Free energy of a sixteen-vertex model on the square lattice

Each edge of the infinite square lattice is empty (0) or carries a bond (1). A vertex has Boltzmann weight 1 with no bond, one bond, three bonds or four bonds; 3 with two bonds in line; and is otherwise forbidden. Bound κ = lim Z^(1/N), where Z sums these weights on a rectangle of N vertices, with the outgoing edges free. The free energy per vertex is −kT ln κ.

Bounds are rounded outwards (lower ones down, upper ones up), and the gaps between them come from the printed numbers.

Let λₙ and μₙ be the growth factors of Z per row on an open strip and on a cylinder, with rows of n vertices. Building Z column by column instead uses a matrix S that is symmetric, because the weights are mirror symmetric. Rayleigh's principle for S, with half of a strip as trial vector, gives κ^(n−m) ≥ λₙ/λₘ for even m < n, and tr Sⁿ gives κⁿ ≤ μₙ for even n (Calkin–Wilf).

Each growth factor is the top eigenvalue of a transfer matrix T, in which a row stands for the n edges that lead to the next. Rows equivalent under spatial symmetry or exchanging 0 with 1 form one class. Entry (i, j) sums the weights of all rows of class j that can follow one of class i. Rows that are forbidden, or that nothing can follow, are left out.

With no vertices a row is one free edge, so λ₀ = 2.
Strip of 1, on 0 alone: λ₁ = 8.
Strip of 2, on 00, 01: T = [22 12; 12 18], so λ₂ = 20 + 2√37 ≈ 32.166.
Cylinder of 2, joined both ways round, on 00, 01: T = [14 8; 8 10], so μ₂ = 12 + 2√17 ≈ 20.246.
Strip of 3, on 000, 001, 010: T = [70 52 26; 26 76 22; 26 44 46] maps (51, 40, 37) to (6612, 5180, 4788), so 4788/37 ≤ λ₃ ≤ 6612/51. Numerically, λ₃ ≈ 129.54.
Cylinder of 3, on 000, 001: T = [42 48; 16 50], so μ₃ = 74.
Strip of 4, on 0000, 0001, 0010, 0011, 0101, 0110: T = [234 148 148 40 40 40; 74 214 72 58 58 58; 74 72 182 58 50 50; 40 116 116 170 32 32; 40 116 100 32 122 32; 40 116 100 32 32 138] maps (49, 37, 33, 34, 29, 30) to (25546, 19314, 17218, 17748, 15138, 15708), so 25546/49 ≤ λ₄ ≤ 15708/30. Numerically, λ₄ ≈ 521.94.
Cylinder of 4, on 0000, 0001, 0011, 0101: T = [138 176 48 24; 44 142 56 28; 24 112 90 16; 24 112 32 58] maps (31, 19, 16, 15) to (8750, 5378, 4552, 4254), so 8750/31 ≤ μ₄ ≤ 4552/16. Numerically, μ₄ ≈ 283.09.
Strip of 5, on 00000, 00001, 00010, 00011, 00100, 00101, 00110, 01001, 01010, 01110: T = [794 476 476 176 238 176 176 176 88 88; 238 686 168 254 84 254 144 254 72 182; 238 168 574 254 84 136 222 214 150 64; 88 254 254 744 72 242 242 136 68 68; 238 168 168 144 474 300 300 128 64 64; 88 254 136 242 150 454 128 194 126 68; 88 144 222 242 150 128 502 202 60 142; 88 254 214 136 64 194 202 504 60 68; 88 144 300 136 64 252 120 120 330 142; 88 364 128 136 64 136 284 136 142 458] maps (35, 26, 23, 23, 22, 19, 19, 18, 17, 20) to (73510, 54718, 48074, 48382, 46374, 39730, 40262, 38118, 35938, 42026), so 48074/23 ≤ λ₅ ≤ 40262/19. Numerically, λ₅ ≈ 2103.4.
Cylinder of 6, on 000000, 000001, 000011, 000101, 000111, 001001, 001011, 010101: T = [1586 2808 888 888 240 444 480 80; 468 1650 808 808 276 404 552 92; 148 808 1246 520 536 260 680 48; 148 808 520 990 340 244 552 180; 80 552 1072 680 962 144 480 80; 148 808 520 488 144 698 816 48; 80 552 680 552 240 408 898 64; 80 552 288 1080 240 144 384 418] maps (29, 17, 13, 11, 12, 11, 10, 9) to (128326, 75118, 56470, 49582, 51768, 48154, 43540, 39394), so 51768/12 ≤ μ₆ ≤ 49582/11. Numerically, μ₆ ≈ 4400.8.

Each eigenvalue lies between a Rayleigh quotient and the largest ratio (Tv)ᵢ/vᵢ of a positive vector (Collatz–Wielandt), and what follows uses those enclosures unrounded, or the exact values. The table skips some odd n, takes the best m, and gives the least gap so far in ln κ over the estimated entropy, Δ ≈ 0.93 per vertex.
n | m | κ ≥ | κ ≤ | gap/Δ | time
1 | 0 | 4.0000 | – | – | <0.01 s
2 | 0 | 4.0103 | 4.4996 | 12% | <0.01 s
3 | 2 | 4.0271 | – | 12% | <0.01 s
4 | 2 | 4.0282 | 4.1019 | 1.9% | <0.01 s
5 | 4 | 4.0300 | – | 1.9% | <0.01 s
6 | 4 | 4.0302 | 4.0482 | 0.48% | <0.01 s
8 | 6 | 4.0305 | 4.0363 | 0.15% | <0.01 s
10 | 8 | 4.0305 | 4.0328 | 0.061% | <0.01 s
12 | 10 | 4.03056 | 4.03146 | 0.024% | 0.03 s
14 | 12 | 4.03056 | 4.03097 | 0.011% | 0.2 s
16 | 14 | 4.03057 | 4.03075 | 0.0048% | 0.9 s

Altogether 1.393907 ≤ ln κ ≤ 1.393953. With all weights raised to the powers 1 ∓ 0.02, μ₁₆ gives κ ≤ 3.99443 and κ ≤ 4.06831. As ln κ is convex in that power, chords to κ ≥ 4.03057 bound its slope, the mean log weight per vertex: 0.450 ≤ ⟨ln w⟩ ≤ 0.466. So the entropy has 0.927 ≤ ln κ − ⟨ln w⟩ ≤ 0.944.